Temple and Lehmann bounds for a two-Yukawa nucleon–nucleon potential in the s wave

In the continuum in three dimensions, H = −41.5∇² + V(r), in MeV and fm, with V(r) = (1200e^(−3r) − 750e^(−1.5r))/r. Bound the lowest level E with ℓ = 0, using N-term polynomials in r times r e^(−0.8r) or in r² times r e^(−0.35r²) as reduced radial functions. Errors are relative to the binding energy.

Bounds are rounded outwards (lower ones down, upper ones up). Errors and the gap come from the printed numbers.

Temple's bound, E ≥ ⟨H⟩ − σ²/(ρ − ⟨H⟩) with σ² = ⟨H²⟩ − ⟨H⟩², follows from (H − E)(H − ρ) ≥ 0. It needs a ρ above ⟨H⟩ and no higher than the rest of this sector's spectrum. Bargmann's limit on the number of levels, ∫ r max(−V, 0) dr/41.5 ≈ 3.765, doesn't exclude a second one, but a validated node count does, so ρ = 0. For reference, node counting gives −28.251 < E < −28.250. The tables give the N-term Ritz upper bound, that state's variance and Temple bound, and Lehmann's lower bound. Brackets give errors from the middle of the node count's interval.

For u = r e^(−0.8r), Hu/u = 66.4/r − 26.56 − 750e^(−1.5r)/r + 1200e^(−3r)/r. ⟨1/r⟩ = 4/5 = 0.8, ⟨e^(−1.5r)/r⟩ = 1024/4805 ≈ 0.2131113 and ⟨e^(−3r)/r⟩ = 256/2645 ≈ 0.09678639, so ⟨H⟩ ≈ −17.1298. The square is 4408.96/r² − 3527.168/r + 705.4336 − 99600e^(−1.5r)/r² + 39840e^(−1.5r)/r + 721860e^(−3r)/r² − 63744e^(−3r)/r − 1800000e^(−4.5r)/r² + 1440000e^(−6r)/r², so ⟨H²⟩ ≈ 5643.5 − 2821.7 + 705.4 − 65800.3 + 8490.4 + 321384.6 − 6169.6 − 604327.9 + 388042.1 ≈ 45147 and σ² ≈ 44850. Temple subtracts 44850/17.13 ≈ 2618.
With u normalized and ru added, the matrices of 1, H and H² are S ≈ [[1, 1.875], [1.875, 4.6875]], H ≈ [[−17.1298, −36.0211], [−36.0211, −25.359]] and G ≈ [[45146.6, −4900.38], [−4900.38, 4759.54]]. From the unrounded entries, Ritz's equation is λ² − 25.1086λ − 736.535 ≈ 0. Lehmann's bound, the best Temple bound in the span, is the root below ρ of det(G − ρH − λ(H − ρS)), here λ² − 1829.90λ − 221130 ≈ 0.
N | Ritz | its σ² | its Temple bound | Lehmann
1 | −17.129 (39%) | 44850 | −2636 (9230%) | −2636 (9230%)
2 | −17.347 (39%) | 35270 | −2051 (7160%) | −113.8 (303%)
3 | −20.13 (29%) | 20460 | −1037 (3570%) | −96.1 (240%)
4 | −23.49 (17%) | 9330 | −421 (1390%) | −54.1 (92%)
6 | −27.32 (3.3%) | 656 | −51.4 (82%) | −41.2 (46%)
8 | −28.11 (0.50%) | 1302 | −74.5 (164%) | −41.0 (45%)
At N = 8 (0.1 s), the Ritz state's innermost 1% of probability carries 96% of σ², and its outermost 1% carries under 1%.

For u = r e^(−0.35r²), Hu/u = 87.15 − 20.335r² − 750e^(−1.5r)/r + 1200e^(−3r)/r. ⟨r²⟩ = 15/7 ≈ 2.142857, ⟨e^(−1.5r)/r⟩ ≈ 0.2576229 and ⟨e^(−3r)/r⟩ ≈ 0.1056854, so ⟨H⟩ ≈ −22.8197. The square is 7595.1225 − 3544.3905r² + 413.512225r⁴ − 130725e^(−1.5r)/r + 30502.5r e^(−1.5r) + 562500e^(−3r)/r² + 209160e^(−3r)/r − 48804r e^(−3r) − 1800000e^(−4.5r)/r² + 1440000e^(−6r)/r², so ⟨H²⟩ ≈ 7595.1 − 7595.1 + 3164.6 − 33677.8 + 5290.8 + 220075.9 + 22105.2 − 1826.4 − 497894.3 + 306088.1 ≈ 23326.1 and σ² ≈ 22805.4. Temple subtracts 22805.4/22.8197 ≈ 999.4.
Adding r²u gives S ≈ [[1, 2.14286], [2.14286, 7.65306]], H ≈ [[−22.8197, −54.0579], [−54.0579, 78.7583]] and G ≈ [[23326.1, 2897.88], [2897.88, 26580.5]]. From the unrounded entries, Ritz's equation is λ² − 44.3594λ − 1541.70 ≈ 0. Lehmann's is λ² + 327.127λ − 129595 ≈ 0.
N | Ritz | its σ² | its Temple bound | Lehmann
1 | −22.8 (19%) | 22800 | −1023 (3520%) | −1023 (3520%)
2 | −22.916 (19%) | 21060 | −942 (3230%) | −559 (1880%)
3 | −24.13 (15%) | 23700 | −1007 (3460%) | −549 (1840%)
4 | −24.54 (13%) | 21080 | −884 (3030%) | −327 (1060%)
6 | −25.0 (12%) | 18910 | −782 (2670%) | −240 (750%)
8 | −25.52 (9.7%) | 16750 | −682 (2310%) | −198 (601%)
At N = 8 (2.1 s), the Ritz state's innermost 1% of probability carries 94% of σ², and its outermost 1% carries under 1%.

With ρ = 0, the tables give at best −41.0 ≤ E ≤ −28.11, a gap of 46%.